Exactly solvable pieces for the spin-1/2 Heisenberg model on the plaquette square lattice, J = (1, 2/3)

Spins 1/2 sit on the infinite plaquette square lattice. Its 2D cell has four sites (A1 to A4), and A2(0,−1) is A2 shifted by (0,−1) cells. Each cell's eight bonds form two symmetry classes:
class 1, J₁ = 1: A1–A2, A1–A4, A2–A3, A3–A4 (making squares)
class 2, J₂ = 2/3: A1–A2(0,−1), A1–A4(−1,0), A2–A3(−1,0), A3–A4(0,1) (making squares)
H = Σ J Sᵢ·Sⱼ counts each bond once, with ħ = 1. Bound the ground-state energy per site, e.

Decimal bounds are rounded outwards (lower ones down, upper ones up). Gaps and percentages come from the printed numbers.

Let cₖ be the mean of ⟨S·S⟩ over class k. The classes have 1 and 1 bonds per site, so e = c₁ + (2/3)c₂. An operator inequality on a small piece, averaged over its symmetry copies, constrains c₁ and c₂ in any state. Minimizing e under such constraints gives a lower bound. A piece's sites are numbered as listed, and a sum of spins shares its letter with its quantum number.

Single bonds allow −3/4 ≤ c₁, c₂ ≤ 1/4, so e ≥ −5/4, with the optimum c = (−3/4, −3/4).

Stars.
(a) On the three-arm star {A1, A2, A4, A2(0,−1)}, K = S₂+S₃+S₄ and T = S₁+K give S₁·K = (1/2)T(T+1) − (1/2)K(K+1) − 3/8, with minimum −5/4 at (K, T) = (3/2, 1) (next −3/4 at (1/2, 0), then 1/4 at (1/2, 1)). Its bonds 1–2, 1–3 (class 1) and 1–4 (class 2) give 2c₁ + c₂ ≥ −5/4, which the last optimum's −9/4 violates.
(b) On the four-arm star {A1, A2, A4, A2(0,−1), A4(−1,0)}, K = S₂+S₃+S₄+S₅ and T = S₁+K give S₁·K = (1/2)T(T+1) − (1/2)K(K+1) − 3/8, with minimum −3/2 at (K, T) = (2, 3/2) (next −1 at (1, 1/2), then 0 at (0, 1/2)). Its bonds 1–2, 1–3 (class 1) and 1–4, 1–5 (class 2) give 2c₁ + 2c₂ ≥ −3/2, which the last optimum's −3 violates.
By (a) and (b), e = (1/3)(2c₁ + c₂) + (1/6)(2c₁ + 2c₂) ≥ −5/12 − 1/4 = −2/3, now at c = (−1/2, −1/4).

Complete multipartite pieces.
(c) On the square {A1, A3, A2, A4} (opposite corners first), K = S₁+S₂, L = S₃+S₄ and T = K+L give K·L = (1/2)T(T+1) − (1/2)L(L+1) − (1/2)K(K+1), with minimum −2 at (K, L, T) = (1, 1, 0) (next −1 at (1, 1, 1)). Its four bonds of class 1 give 4c₁ ≥ −2, which the last optimum's −2 just meets.
They gain nothing, as c = (−1/2, −1/4) still satisfies all 3 inequalities kept for these pieces. The others are 2c₁ + 2c₂ ≥ −2, from equal weights on the square {A1, A3(−1,0), A2, A4(−1,0)} (opposite corners first); and 4c₂ ≥ −2, from equal weights on the square {A1, A3(−1,−1), A2(0,−1), A4(−1,0)} (opposite corners first).

Trial states give upper bounds.
Put A2 and A4 down and A1 and A3 up in every cell. Then 4 of 4 and 4 of 4 bonds are antiparallel, so c = (−1/4, −1/4) and e ≤ −5/12 < −0.4166.
On each antiparallel bond, with i up and j down, now apply exp(−2iθ SˣᵢSʸⱼ), and write s = sin θ, u = cos θ. These gates commute, and a partner of spin S shortens a site's mean spin by u^(2S). Summing 2S over a site's partners gives m = 4. With g = uᵐ⁻¹, a gated bond's ⟨S·S⟩ is multiplied by gᵢgⱼ + s(gᵢ + gⱼ):
  c₁ = −(1/4)u⁶ − (1/2)su³
  c₂ = −(1/4)u⁶ − (1/2)su³
At s = 0.27, c ≈ (−0.3197, −0.3197) and e ≤ −0.5328.
Or isolate the square {A1, A3, A2, A4}, repeated in every cell. Rotation-averaged ground states make all other bonds vanish. On {A1, A3, A2, A4}, the levels are those of (c). So e ≤ (−2)/4 = −1/2 = −0.5.

Each row keeps the pieces above it, except in the last column. Gaps run from the exact fractions above to the −0.5328 of the gated state, relative to its magnitude.
pieces added | inequalities kept for these pieces (the strongest for each left side) | e ≥ | gap | e ≥ from these and single bonds
single bonds | 4 | −1.2500 | 135% | −1.2500
stars | 5 | −0.6667 | 25% | −0.6667
complete multipartite pieces | 3 | −0.6667 | 25% | −0.8334
The last column also rests on:
  for complete multipartite pieces, e = (1/12)(4c₁) + (1/3)(2c₁ + 2c₂) ≥ −1/6 − 2/3 = −5/6
Of the inequalities kept in all rows together, three aren't printed above, as no bound in the table needs them.

So −0.6667 ≤ e ≤ −0.5328. The gated state leaves slack 0.2909 in (a) and 0.2212 in (b). Multiplied by 1/3 and 1/6, that is 72% and 28% of the gap of 0.1339. With e ≤ −0.5328, single bonds and the lettered inequalities force −0.500 ≤ c₁ ≤ −0.098; −0.652 ≤ c₂ ≤ −0.049.

Varying J₂ alone also uses:
  c₁ + 2c₂ ≥ −5/4, from equal weights on the three-arm star {A1, A2, A2(0,−1), A4(−1,0)}
The bound is then a broken line:
J₂ | optimal c | e ≥
0 to 1 | (−1/2, −1/4) | −1/2 − (1/4)J₂
1 to 2 | (−1/4, −1/2) | −1/4 − (1/2)J₂